First stop band for sound in a laminate of two layers

Longitudinal waves cross an infinite laminate of period 1, obeying −(p u′)′ = λ w u with λ = (2πν)². Its layers have thicknesses d = 0.3 and 0.7, moduli p = 4 and 1, and densities w = 5 and 5. Bound the frequencies ν₁ and ν₂ at the edges of the first gap.

Bounds are rounded outwards (lower ones down, upper ones up). Percentages come from the printed numbers, and those after “at least” are rounded down.

The edges are the two lowest antiperiodic eigenvalues λⱼ = 1/xⱼ, and by Hadamard's theorem the period's transfer matrix has (2 + tr T)/4 = Π(1 − λxⱼ). A layer with r = d/p, m = wd and φ² = λrm multiplies (u, pu′) by [[cos φ, r sin φ/φ], [−λm sin φ/φ, cos φ]]. The running product T is a power series with exact rational coefficients, shown here cut short and rounded:

through layer | r | m | T₁₁ | T₁₂ | T₂₁ | T₂₂
1 | 0.075 | 1.5 | 1 − 0.05625λ + 0.00052734λ² | 0.075 − 0.0014063λ | −1.5λ + 0.028125λ² | 1 − 0.05625λ + 0.00052734λ²
2 | 0.7 | 3.5 | 1 − 2.3313λ + 0.76798λ² | 0.775 − 0.41849λ | −5λ + 3.4917λ² | 1 − 1.5438λ + 0.43165λ²

The full, unrounded product has
(2 + tr T)/4 ≈ 1 − 0.96875 λ + 0.299906 λ² − 0.0365307 λ³ + 0.00236782 λ⁴ − 9.52308×10⁻⁵ λ⁵ + …

The xⱼ are the Green's operator's eigenvalues, all positive, and Newton's identities give its traces sₙ = Σ xⱼⁿ:
s₁ = Σr Σm/4 = 0.775×5/4 = 0.96875
s₂ ≈ 0.96875 s₁ − 0.299906 × 2 ≈ 0.338665
s₃ ≈ 0.96875 s₂ − 0.299906 s₁ + 0.0365307 × 3 ≈ 0.147140
s₄ ≈ 0.96875 s₃ − 0.299906 s₂ + 0.0365307 s₁ − 0.00236782 × 4 ≈ 0.0668920
s₅ ≈ 0.96875 s₄ − 0.299906 s₃ + 0.0365307 s₂ − 0.00236782 s₁ + 9.52308×10⁻⁵ × 5 ≈ 0.0312275

Since x₁ ≤ s₁, ν₁ ≥ 0.161 (Lyapunov, Krein). The ratio sₙ/sₙ₋₁ bounds x₁ from below, being a weighted mean of the xⱼ. Likewise the roots of (s₃ − xs₂)(s₅ − xs₄) = (s₄ − xs₃)² are Ritz values, and bound x₁ and x₂ from below. From these s₂ to s₅, x² − 0.73040x + 0.11982 ≈ 0, so x₁ ≥ 0.48160 and x₂ ≥ 0.248. Each leaves less of s₅ for the other: x₁⁵ + x₂⁵ ≤ s₅, with x₂ ≤ x₁, gives x₁ ≤ 0.49689 and x₂ ≤ 0.351. The exact traces confirm all four. Without rounding, in terms of ν = 1/(2π√x), and ending at other traces, against a true gap of about 0.060754 (uncertified, from the roots of 2 + tr T):

last trace | ν₁ | ν₂ | share of the gap proved
1 | ≥ 0.161 | ≥ 0.228 | none
2 | [0.208, 0.270] | ≥ 0.248 | none
3 | [0.219, 0.242] | ≥ 0.250 | 13.2%
4 | [0.223, 0.235] | [0.255, 0.568] | 32.9%
5 | [0.2257, 0.2294] | [0.268, 0.320] | 63.5%
6 | [0.22695, 0.22738] | [0.2829, 0.2918] | 91.4%
7 | [0.227099, 0.227138] | [0.2870, 0.2885] | 98.5%
8 | [0.2271135, 0.2271170] | [0.28775, 0.28795] | 99.8%
9 | [0.2271147, 0.2271151] | [0.287852, 0.287881] | 99.97%

Nine traces take 14 ms and forbid 0.2271151 < ν < 0.287852, a band 24% as wide as its central frequency. By their upper bounds, the two edges supply at least 50% and 31% of s₁, and 80% and 19% of s₃. The travel time is Σ√(rm) ≈ 0.3354 + 1.565, so Bragg's condition gives ν ≈ 0.263, inside the gap.